Seven quantum particles joined as a network of 9 bonds: bounds from springs

Seven distinguishable particles of mass 1, except that number 1 has mass 10, move in the two-dimensional continuum at zero total momentum. They are bonded along 12, 13, 14, 15, 16, 23, 24, 34, 67, and H = Σpᵢ²/2mᵢ + Σ_bonds v(r), with ħ = 1. Bound the ground-state energy E for v = −1/r and v = r.

Bounds are rounded outwards (lower ones down, upper ones up), and the constants in their formulas in the safe direction; error margins can move even an exact value by one in its last digit. Percentages come from the printed numbers.

If the kinetic energy is at least Σap², with each p conjugate to its bond, then E is at least the sum of the lowest levels e(a) of ap² + v. The naive split divides each particle's 1/2m equally among its bonds. Any springs kr²/2 on the bonds give a split that wastes nothing: if their ground state has ⟨r²⟩ = D on a bond, then a = kD²/2 and p = Σₗ⟨rₗ·r⟩pₗ/⟨r²⟩ (optimized Hall–Post). In the tables D, a and e are rounded down in turn, and sums count each bond of a row. For k = 1 the normal modes' z = ω² solve (z − 1)(z − 4)²(10z³ − 45z² + 55z − 16) = 0, and are 0.424, 1, 1.42, 2.66, 4, 4, so Σω = ΣD ≈ 8.47.
bonds | naive a | D | a
12, 13, 14 | 1/100 + 1/6 = 53/300 | 0.71143 | 0.25306
15 | 1/100 + 1/2 = 51/100 | 1.04476 | 0.54576
16 | 1/100 + 1/4 = 13/50 | 0.94856 | 0.44988
23, 24, 34 | 1/6 + 1/6 = 1/3 | 0.99999 | 0.49999
67 | 1/4 + 1/2 = 3/4 | 1.34498 | 0.90448

For v = −1/r, scaling gives e(a) = −1/a. The best springs obey k ∝ 1/D^(3/2), solved by iteration (0.06 s) and rounded.
bond | naive e | e at k = 1 | tuned k | D | a | e
12 (×3) | −5.661 | −3.952 | 1 | 0.8009 | 0.3207 | −3.119
15 | −1.961 | −1.833 | 0.2 | 2.3305 | 0.5431 | −1.842
16 | −3.847 | −2.223 | 0.26 | 1.9568 | 0.4977 | −2.010
23 (×3) | −3.000 | −2.001 | 0.5 | 1.2649 | 0.3999 | −2.501
67 | −1.334 | −1.106 | 0.062 | 5.1040 | 0.8075 | −1.239
Summing over bonds gives E ≥ −33.125 (naive), −23.021 (k = 1) and −21.951 (tuned k). Parabolas α + 3.85 kr²/2 that touch v lie above it, so envelope theory gives Σα + Σω ≤ −16.456 + 5.592 × √3.85, and E ≤ −5.483. A Gaussian with variances sD has ⟨H⟩ ≤ 1.3979/s − 9.8160/√s, so E ≤ −17.231 at s = 0.0811. Write it as exp(−ρ²/4s). Any function of this hyperradius ρ sees at most −0.46597∇² − 31.825/ρ in 12 dimensions, the operator that reproduces those terms, so E ≤ −17.963.
Thus −21.951 ≤ E ≤ −17.963. Relative to the best upper bound, the three splits fall short by 84%, 28% and 22%, and the envelope misses by 69%. Tuning the springs closes 21% of the gap left at k = 1.

For v = r, scaling gives e(a) ≥ 1.73721 a^(1/3). The best springs obey k ∝ 1/√D, solved by iteration (0.06 s) and rounded.
bond | naive e | e at k = 1 | tuned k | D | a | e
12 (×3) | 0.974 | 1.09882 | 1 | 0.73517 | 0.27023 | 1.12313
15 | 1.387 | 1.41966 | 0.79 | 1.17505 | 0.54539 | 1.41934
16 | 1.108 | 1.33112 | 0.84 | 1.04479 | 0.45846 | 1.33953
23 (×3) | 1.204 | 1.37881 | 0.83 | 1.07057 | 0.47563 | 1.35604
67 | 1.578 | 1.68003 | 0.67 | 1.63108 | 0.89124 | 1.67179
Summing over bonds gives E ≥ 10.607 (naive), 11.86370 (k = 1) and 11.86817 (tuned k). Parabolas α + 1.23 kr²/2 that touch v lie above it, so envelope theory gives Σα + Σω ≤ 4.295 + 7.771 × √1.23, and E ≤ 12.914. A Gaussian with variances sD has ⟨H⟩ ≤ 1.94251/s + 11.3546 √s, so E ≤ 11.913 at s = 0.489. Functions of its hyperradius see at most −0.647504∇² + 3.34672 ρ in 12 dimensions, so E ≤ 11.902.
Thus 11.86817 ≤ E ≤ 11.902. Relative to the best upper bound, the three splits fall short by 11%, 0.32% and 0.28%, and the envelope misses by 8.5%. Tuning the springs closes 12% of the gap left at k = 1.